Gap between bands 1 and 2 in the continuum model of graphene twisted by 1.1°

Write wave vectors in the basis of two unit moiré reciprocal vectors, the second 60° anticlockwise of the first, so that G has integer entries and K = (1/3, 1/3). In one valley and in meV, layer 1 has 330 σ·p with p = k + G + K, and layer 2 has 330 σ·p with p = k + G − K. Tunnelling from 2 to 1 is T = Σ (70 + 120 σ·n) exp(iq·r), over q = (−1/3, −1/3), (2/3, −1/3), (−1/3, 2/3), where n is q's direction turned anticlockwise by 90°. Number the bands in order as …, −1, 1, …, continuing from the bare cones. Bound Δ = min E₂(k) − max E₁(k).

Bounds, including those on ‖W‖ and |k| below, are rounded outwards (lower ones down, upper ones up). Percentages and bounds on Δ come from the printed numbers.

T is 70 times one sum of three phases on its diagonal, and 120 times two others off it, and the three sums' squared sizes add up to 9. So W, which is all of H but the kinetic term, has ‖W‖ ≤ 3√(70² + 120²) ≤ 417.

H has no lowest level, so a truncated matrix A gives no bound by itself. In the window |E| < 130, and for |k| ≤ 0.578, an omitted wave keeps a margin d = 330(|G ± K| − 0.578) − 417 − 130. If every d is positive, the omitted block of H − E has an inverse between ±1/d, even while W is being switched on. So by the Schur complement, with N states kept, bands 1 and 2 lie between levels N/2 + 1 and N/2 + 2 of A − R and the same levels of A + R, where R = Σ W|p⟩⟨p|W/d over the omitted states. A bound counts only if it falls inside the window. Where a coarse search puts the edges:

states | least d | E₁ at Γ, in A | certified | E₂ at (1/9, −1/18), in A | certified
24 | 330(√(7/3) − 0.578) − 547 ≈ −234 | 11.49 | no bound | 50.61 | no bound
48 | 330(√(13/3) − 0.578) − 547 ≈ −51 | 11.28 | no bound | 49.15 | no bound
108 | 330(√(25/3) − 0.578) − 547 ≈ 215 | 11.074 | [11.041, 11.108] | 49.062 | [49.035, 49.088]
168 | 330(√(37/3) − 0.578) − 547 ≈ 421 | 11.073 | [11.073, 11.074] | 49.062 | [49.061, 49.063]

In A, E₁ is too high with 24 or 48 states, and E₂ is too high with 24 or 48 states. Threefold rotations leave 1/3 of the zone, a polygon with corners Γ = (0, 0), M′ = (1/2, −1/2), M = (0, 1/2), K′ = (2/3, −1/3) and K = (1/3, 1/3).

k | bare cones | E₁ | E₂
Γ | 191, 191 | [11.0, 11.1] | [50.1, 50.2]
M′ | 95, 95 | [2.9, 3.0] | [108.3, 108.4]
K | 0, 191 | [−0.1, 0.1] | [107.6, 107.7]
K′ | 0, 191 | [−0.1, 0.1] | [107.6, 107.7]

A is affine in k. On a triangle, the top Ritz value of A + R in the centre's states up to band 1 is convex, and so greatest at a corner. Six triangles give E₁ ≤ 33.5:

corners | top Ritz value there
Γ, (0, 1/4), (1/6, 1/6) | 26.7, 6.0, 6.6
Γ, M′, (1/3, −1/6) | 33.5, 15.2, 5.7
Γ, K′, K | 32.0, 27.7, 27.7
(0, 1/4), M, (1/6, 1/6) | 4.7, 8.1, 7.5
(1/6, 1/6), M, K | 8.1, 8.6, 6.3
(1/3, −1/6), M′, K′ | 8.1, 8.6, 6.3

For E₂, add to A − R a large multiple of the projector on the centre's states up to band 1. By its rank, the least eigenvalue is still at most the level that bounds E₂. That is concave, and so least at a corner. Six triangles give E₂ ≥ 16.0:

corners | least eigenvalue there
Γ, M, (1/6, 1/6) | 20.8, 99.6, 72.5
Γ, (1/3, −1/6), K | 16.0, 52.4, 89.1
Γ, M′, (1/3, −1/6) | 20.8, 99.6, 72.5
(1/6, 1/6), M, K | 74.1, 101.0, 102.3
(1/3, −1/6), M′, K′ | 74.1, 101.0, 102.3
(1/3, −1/6), K′, K | 66.3, 92.1, 77.7

Conversely, E₁ ≥ 11.0731 at Γ and E₂ ≤ 47.3848 at (1/16, 0), found by the bisection below, so Δ ≤ 36.3117. The slack is the distance to that, as a share of its size. Now bisect the worst cell repeatedly, each half keeping its parent's bound if that is better.

triangles | max E₁ ≤ | min E₂ ≥ | Δ ≥ | slack | time
6 + 6 | 33.5 | 16.0 | −17.5 | 148% | 0.5 s
24 + 24 | 14.8 | 45.9 | 31.1 | 14% | 2.3 s
100 + 100 | 11.0744 | 47.3760 | 36.3016 | 0.028% | 10 s

So 36.3016 ≤ Δ ≤ 36.3117 meV. Discarding the cells whose bounds rule them out puts the maximum within 0.0091 of Γ and the minimum within 0.019 of (1/16, 0), up to symmetry, so the gap is indirect.